Bound states of a network with eight attractive vertices and two leads

The wires are AB, CE, DF, GJ, IK, JM of length 1; AD, EG, FH, HI, IL of length 2; AC, BF, CL, GM, KL of length 3. Half-infinite leads start at K and L. A continuous ψ has the energy ∫ψ′² + Σαψ(vertex)², with α = −1 at D, E, F and H; α = −1/2 at A, B, L and M; α = 0 at C, G, I and K; α = 1 at J. Count the levels λ = −κ² below the continuum, and bound them.

Bounds on λ and κ are rounded outwards (lower ones down, upper ones up), and for the supersolution κ coth κℓ is rounded down and κ/sinh κℓ up. Percentages and factors come from the printed bounds, and are rounded up.

For given vertex values, named after the vertices, the least energy is approached with ψ linear on the wires and nearly constant on the leads:

4A²/3 + 5B²/6 + 5C²/3 + D²/2 + E²/2 + 5F²/6 + 11G²/6 + 2I² + 3J² + 4K²/3 + 2L²/3 + 5M²/6 − 2AB − 2AC/3 − AD − 2BF/3 − 2CE − 2CL/3 − 2DF − EG − FH − 2GJ − 2GM/3 − HI − 2IK − IL − 2JM − 2KL/3
= (5/6)(B − 6A/5 − 2F/5)² + (1/2)(D − A − 2F)² − (11/30)(A + 10C/11 + 42F/11)² + (1/2)(E − 2C − G)² + (89/22)(F + 28C/89 − 11H/89)² − (11/178)(H − 28C/11 + 89I/11)² + 3(J − G/3 − M/3)² + (1/2)(M − 4G/3)² + (1/9)(G − 9C)² − (298/33)(C + 21I/149 + 11L/298)² + (1855/298)(I − 298K/1855 − 27L/371)² + (6526/5565)(K − 1130L/3263)² + (1649/3263)L².

With three negative squares, there are exactly three negative levels.

Cutting every wire at its midpoint lowers all levels, and forcing ψ = 0 at a vertex's neighbours raises the lowest. Either way, each attractive vertex is left at the centre of a star, whose κ solves one equation.

vertex | cut star | pinned star
A | κ[tanh(κ/2) + tanh(κ) + tanh(3κ/2)] = 1/2, κ ≤ 0.426 | unbound: Σ1/ℓ = 11/6 ≥ 1/2
B, M | κ[tanh(κ/2) + tanh(3κ/2)] = 1/2, κ ≤ 0.538 | unbound: Σ1/ℓ = 4/3 ≥ 1/2
D, E | κ[tanh(κ/2) + tanh(κ)] = 1, κ ≤ 0.888 | unbound: Σ1/ℓ = 3/2 ≥ 1
F | κ[tanh(κ/2) + tanh(κ) + tanh(3κ/2)] = 1, κ ≤ 0.627 | unbound: Σ1/ℓ = 11/6 ≥ 1
H | κ[2 tanh(κ)] = 1, κ ≤ 0.772 | unbound: Σ1/ℓ = 1 ≥ 1
L | κ[1 + tanh(κ) + 2 tanh(3κ/2)] = 1/2, κ ≤ 0.254 | unbound: Σ1/ℓ = 7/6 ≥ 1/2

So λ₁ ≥ −0.789. No pinned star binds, though the network does.

For given vertex values, the least energy plus κ²∫ψ² is a quadratic form. Its matrix Q has the diagonal α + κ×(leads) + Σκ coth κℓ and the off-diagonals −κ/sinh κℓ. At κ = 0.66, (κ coth κℓ, κ/sinh κℓ) is (1.141, 0.931) for ℓ = 1; (0.761, 0.380) for ℓ = 2; (0.685, 0.186) for ℓ = 3. Rounded down and applied to (18, 19, 3, 50, 4, 40, 2, 35, 7, 1, 3, 2, 1), Q gives

A: 2.087×18 − 0.931×19 − 0.186×3 − 0.380×50 = 0.319
B: 1.326×19 − 0.931×18 − 0.186×40 = 0.996
C: 2.511×3 − 0.186×(18 + 2) − 0.931×4 = 0.089
D: 0.902×50 − 0.380×18 − 0.931×40 = 1.02
E: 0.902×4 − 0.931×3 − 0.380×2 = 0.055
F: 1.587×40 − 0.186×19 − 0.931×50 − 0.380×35 = 0.096
G: 2.587×2 − 0.380×4 − 0.931×1 − 0.186×1 = 2.537
H: 0.522×35 − 0.380×(40 + 7) = 0.41
I: 2.663×7 − 0.380×(35 + 2) − 0.931×3 = 1.788
J: 3.282×1 − 0.931×(2 + 1) = 0.489
K: 2.486×3 − 0.931×7 − 0.186×2 = 0.569
L: 2.291×2 − 0.186×(3 + 3) − 0.380×7 = 0.806
M: 1.326×1 − 0.186×2 − 0.931×1 = 0.023

Such a positive vector with no negative row (a supersolution) makes Q positive semidefinite, so λ₁ ≥ −0.4356. In general Q has one negative pivot for each level below −κ². Take the pivots from A to M.

At κ = 0.651 they are 2.07, 0.895, 2.47, 0.788, 0.539, 0.335, 2.30, 0.074, 0.667, 2.89, 1.16, 1.37, 0.942, and at 0.65 the negative one is L's −14, so −0.4239 ≤ λ₁ ≤ −0.4225.
At κ = 0.397 they are 1.63, 0.448, 1.91, 0.351, 0.134, −3.56, 0.959, 0.238, 1.40, 1.98, 1.23, 0.907, 0.0076, and at 0.396 the negative ones are F's −3.6 and M's −0.023, so −0.15761 ≤ λ₂ ≤ −0.15681.
At κ = 0.32 they are 1.53, 0.332, 1.74, 0.149, −0.095, 8.16, −0.782, 0.281, 1.39, 3.10, 0.992, 0.106, 0.033, and at 0.319 the negative ones are E's −0.10, G's −0.83 and M's −0.26, so −0.10240 ≤ λ₃ ≤ −0.10176.

Against those upper bounds, κ² of the deepest cut stars overstates the binding energies by at most 87%, a factor of 5.1 and a factor of 5.9, and the supersolution, with κ set just above the numerical ground state's, overstates the first by at most 3.2%.